The hyperfine ground state of an organic radical with 17 nuclei

A spin 1/2, S₁, has H = Σ A S₁·I (model values, MHz) with 3 × ²H (I = 1, A = 30), 4 × ¹⁴N (I = 1, A = 15), 6 × ²H (I = 1, A = 10) and 4 × ¹H (I = 1/2, A = 2). Bound the lowest energy E₀.

Bounds are rounded outwards (lower ones down, upper ones up), term by term in the sums for δ. Errors come from the printed bounds.

E₀ is at least the sum of the minima of H's parts, and for spins a ≤ b a dot product lies between −a(b+1) and ab. Nucleus by nucleus, E₀ ≥ −3×30×(1/2)×(1 + 1) − 4×15×(1/2)×(1 + 1) − 6×10×(1/2)×(1 + 1) − 4×2×(1/2)×(1/2 + 1) = −216.

Call the groups' total spins S₂ to S₅. A star of bonds has no sign problem, so by Perron–Frobenius the ground state has each at its largest size, K = 3×1 = 3 for S₂, 4×1 = 4 for S₃, 6×1 = 6 for S₄ and 4×1/2 = 2 for S₅. Lieb–Mattis gives its total spin, S = |3 + 4 + 6 + 2 − 1/2| = 29/2. The collinear state gives E₀ ≤ −(1/2)×(30×3 + 15×4 + 10×6 + 2×2) = −107, and group by group E₀ ≥ −30×(1/2)×(3 + 1) − 15×(1/2)×(4 + 1) − 10×(1/2)×(6 + 1) − 2×(1/2)×(2 + 1) = −135.5.

Slice the couplings into nested layers, each with one coupling to a sum of spins S(…):
  15 S₁·S₂ ≥ −15×(1/2)×(3 + 1) = −30
  5 S₁·S(2,3) ≥ −5×(1/2)×(7 + 1) = −20
  8 S₁·S(2,3,4) ≥ −8×(1/2)×(13 + 1) = −56
  2 S₁·S(2,3,4,5) ≥ −2×(1/2)×(15 + 1) = −16
So E₀ ≥ −122.

For spin 1/2 and A > 0 the ground state has every group up and the central spin down, mixed with single flip-flops. Its energy is −ΣAK/2 − δ, where the secular equation reads δ = Σ A²K/(2ΣAK + 2δ − A). Here 2ΣAK = 428 and A²K = 30²×3 = 2700, 15²×4 = 900, 10²×6 = 600, 2²×2 = 8. The right side falls with δ, so upper and lower bounds alternate, starting from half the largest A:
  δ ≤ 15 gives δ ≥ 2700/428 + 900/443 + 600/448 + 8/456 ≥ 6.308 + 2.031 + 1.339 + 0.017 = 9.695
  δ ≥ 9.695 gives δ ≤ 2700/417.39 + 900/432.39 + 600/437.39 + 8/445.39 ≤ 6.469 + 2.082 + 1.372 + 0.018 = 9.941
  δ ≤ 9.941 gives δ ≥ 2700/417.882 + 900/432.882 + 600/437.882 + 8/445.882 ≥ 6.4611 + 2.079 + 1.3702 + 0.0179 = 9.9282
  δ ≥ 9.9282 gives δ ≤ 2700/417.8564 + 900/432.8564 + 600/437.8564 + 8/445.8564 ≤ 6.4616 + 2.0793 + 1.3704 + 0.018 = 9.9293
So E₀ ≥ −(428/4 + 9.9293) = −116.9293, and E₀ ≤ −116.9282.

From above, couple spins of sizes a and b to c (a ⊗ b → c), step by step. In a coupled state Sᵢ acts as gᵢS(X) (projection theorem), with g = 1 at first. Joining X to Y adds the energy G times the product S(X)·S(Y), where G = Σ A gᵢgⱼ over the bonds between them:
  Align S(2,3,4) to 13: g = 3/13 for spin 3, 4/13 for spin 4 and 6/13 for spin 6.
  S₁ with S(2,3,4), 1/2 ⊗ 13 → 25/2: product (168.75 − 0.75 − 182)/2 = −7, G = 30×(3/13) + 15×(4/13) + 10×(6/13) = 210/13, energy −1470/13; g scales by (0.75 − 7)/168.75 = −1/27 and 28/27.
  S(1,2,3,4) with S₅, 25/2 ⊗ 2 → 29/2: product (224.75 − 168.75 − 6)/2 = 25, G = 2×(−1/27) = −2/27, energy −50/27.
So E₀ ≤ −1470/13 − 50/27 < −114.92, with S = 29/2.

Diagonalizing 5 states certifies −116.9290 ≤ E₀ ≤ −116.9289 MHz. Measured from the upper end, and relative to the 9.9289 that it gains below the collinear state, the errors are 998% for nuclei, 187% for groups, 51% for layers, <0.01% for δ's lower bound on E₀ and 20% for the coupled state. At total Sᶻ = 29/2, ⟨Sᶻ⟩ ≈ −0.455 for S₁, 2.970 for S₂, 3.991 for S₃, 5.994 for S₄ and 2.000 for S₅.